¹¹⁰Sn in the d5/2–g7/2–s1/2–d3/2–h11/2 shell model with a Gaussian force

¹¹⁰Sn is modelled as ten neutrons outside an inert ¹⁰⁰Sn core, in the finite basis of the orbits 1d5/2, 0g7/2, 2s1/2, 1d3/2 and 0h11/2 at ε = 0, 0.2, 2.4, 2.6 and 3 MeV. They interact only through the force v exp(−r₁₂²/(0.8 b)²), for oscillator orbitals of length b, with v = −32 MeV in spin singlets and 0 MeV in triplets. Bound the ground-state energy E, the lowest of 3,705,316 levels.

Bounds are rounded outwards (lower ones down, upper ones up). Gaps come from the printed numbers, and each set of other percentages is rounded to sum to 100%, counting any unlisted rest.

Some diagonal elements of the interaction V, in MeV:
d5/2–d5/2, J = 0, 2, 4: −1.05, −0.34, −0.17
d5/2–g7/2, J = 1…6: 0, −0.06, −0.03, −0.13, −0.05, −0.46
d5/2–s1/2, J = 2, 3: −0.58, 0
g7/2–g7/2, J = 0, 2, 4, 6: −1.04, −0.40, −0.19, −0.10
g7/2–s1/2, J = 3, 4: 0, −0.25
s1/2–s1/2, J = 0: −1.03
Between J = 0 pairs in d5/2, g7/2, s1/2, d3/2, h11/2, V ≈ [−1.05, −0.42, −0.40, −0.86, −0.52; −0.42, −1.04, −0.19, −0.35, −1.01; −0.40, −0.19, −1.03, −0.33, −0.24; −0.86, −0.35, −0.33, −0.70, −0.42; −0.52, −1.01, −0.24, −0.42, −1.14].

Average over all determinants of (d5/2)⁶ (g7/2)⁴. Pair counts times means of the unrounded V are 15·(−0.2880) for d5/2–d5/2, 24·(−0.1716) for d5/2–g7/2 and 6·(−0.2157) for g7/2–g7/2. With Σε = 0.8, this centroid gives E ≤ −8.93.

H is the sum over 45 pairs of V + (ε₁ + ε₂)/9, whose lowest eigenvalues are at least −2.667 (J = 0⁺), −1.383 (J = 2⁺), −0.912 (J = 0⁺) and −0.850 (J = 4⁺). So E ≥ 45·(−2.667) ≥ −120.02. By Yang's bound one pair state holds at most 10·24/(2·32) = 15/4 pairs, so filling the multiplets gives E ≥ (15/4)·(−2.667) + (75/4)·(−1.383) + (15/4)·(−0.912) + (75/4)·(−0.850) ≥ −55.29.

Minimizing ⟨H⟩ over two-body density matrices that obey necessary conditions gives a lower bound. Coupled to good angular momentum, the matrix has 160 entries. D, Q and G require ⟨O†O⟩ ≥ 0 for O = aa, a†a† and a†a, and T1 and T2 require ⟨O†O + OO†⟩ ≥ 0 for a†a†a† and a†a†a, in blocks labelled by the rank and parity of O. Where a row's optimum clearly violates a block not yet imposed, one is named.
conditions | blocks, largest size | E ≥ | gap | violated eigenvalue | time
D | 17, 9 | −120.01 | 4291% | G(1⁺): −4.0 | 80 ms
DQ | 34, 9 | −120.01 | 4291% | G(1⁺): −4.0 | 0.2 s
DG | 37, 14 | −12.09 | 25% | Q(2⁺): −0.075 | 0.3 s
DQG | 54, 14 | −12.08 | 25% | T2(3/2⁺): −0.10 | 0.5 s
+T1 | 81, 37 | −12.03 | 23% | T2(3/2⁺): −0.046 | 2 s
+T2 | 112, 118 | −11.70 | 9.5% | – | 24 s
From above, Hartree–Fock (0.4 s) gives −9.39 and seniority 0 (71 states, 0.1 s) gives −11.46. So −11.70 ≤ E ≤ −11.46 MeV, with the lower bound from the +T2 row, whose own certificate isn't printed. Gaps to that upper bound are shares of 2.53 MeV, the trial state's gain below the centroid, and include that state's own error.

In the trial state, the DQG certificate's squares make up its gap of 0.62 MeV (G 50%, D 44%, Q 6%). Of its 20 G blocks, these matter most. Listed, from unrounded values, are the lowest eigenvalue at the DQ optimum, the MeV lost if the block is dropped, its squares' value in the trial state, and the main transitions in its leading square.
block | eigenvalue | loss | value | transitions
(1⁺) | −3.98 | 9.9 | 0.07 | 58% h11/2→h11/2, 15% d5/2→d5/2, 14% d3/2→d5/2
(3⁺) | −3.98 | 1.2 | 0.03 | 54% h11/2→h11/2, 18% s1/2→d5/2, 17% d5/2→d5/2
(2⁻) | −2.02 | 0.32 | 0.03 | 95% h11/2→g7/2, 5% g7/2→h11/2
(2⁺) | −3.33 | 0.27 | 0.11 | 45% d3/2→d5/2, 28% s1/2→d5/2, 7% d3/2→g7/2
(5⁺) | −3.98 | 0.21 | <0.001 | 92% h11/2→h11/2, 4% d5/2→d5/2
(3⁻) | −2.39 | 0.15 | 0.04 | 51% h11/2→d5/2, 45% h11/2→g7/2
(4⁻) | −2.39 | 0.080 | 0.004 | 39% h11/2→g7/2, 39% h11/2→d3/2, 14% d3/2→h11/2
(4⁺) | −3.33 | 0.041 | 0.02 | 30% s1/2→g7/2, 25% d3/2→d5/2, 16% d3/2→g7/2

The orbits' occupations (uncertified), and the number of pairs in the fullest J = 0 state, with I the total spin:
optimum | d5/2 | g7/2 | s1/2 | d3/2 | h11/2 | pairs | ⟨I²⟩
DQ | 2.99 | 2.79 | 0.66 | 1.35 | 2.22 | 45.00 | −1238.8
DQG | 4.80 | 4.54 | 0.13 | 0.25 | 0.28 | 2.13 | 0.008
+T1 | 4.87 | 4.51 | 0.11 | 0.23 | 0.29 | 2.17 | 0.04
+T2 | 4.89 | 4.57 | 0.08 | 0.21 | 0.25 | 2.21 | 0.7
Hartree–Fock | 5.96 | 4.01 | 0.01 | 0.02 | 0 | 0.99 | 12.2
seniority 0 | 4.83 | 4.63 | 0.08 | 0.22 | 0.25 | 2.34 | 0

With ⟨H⟩ ≤ −11.46 added, the last rung proves that the lowest state has, on average, 3.89 to 5.68 nucleons in d5/2, 3.76 to 5.57 in g7/2, 0.00 to 0.39 in s1/2, 0.02 to 0.59 in d3/2 and 0.04 to 0.62 in h11/2. So d5/2 holds at least 0.32 fewer than the 6 of simple filling.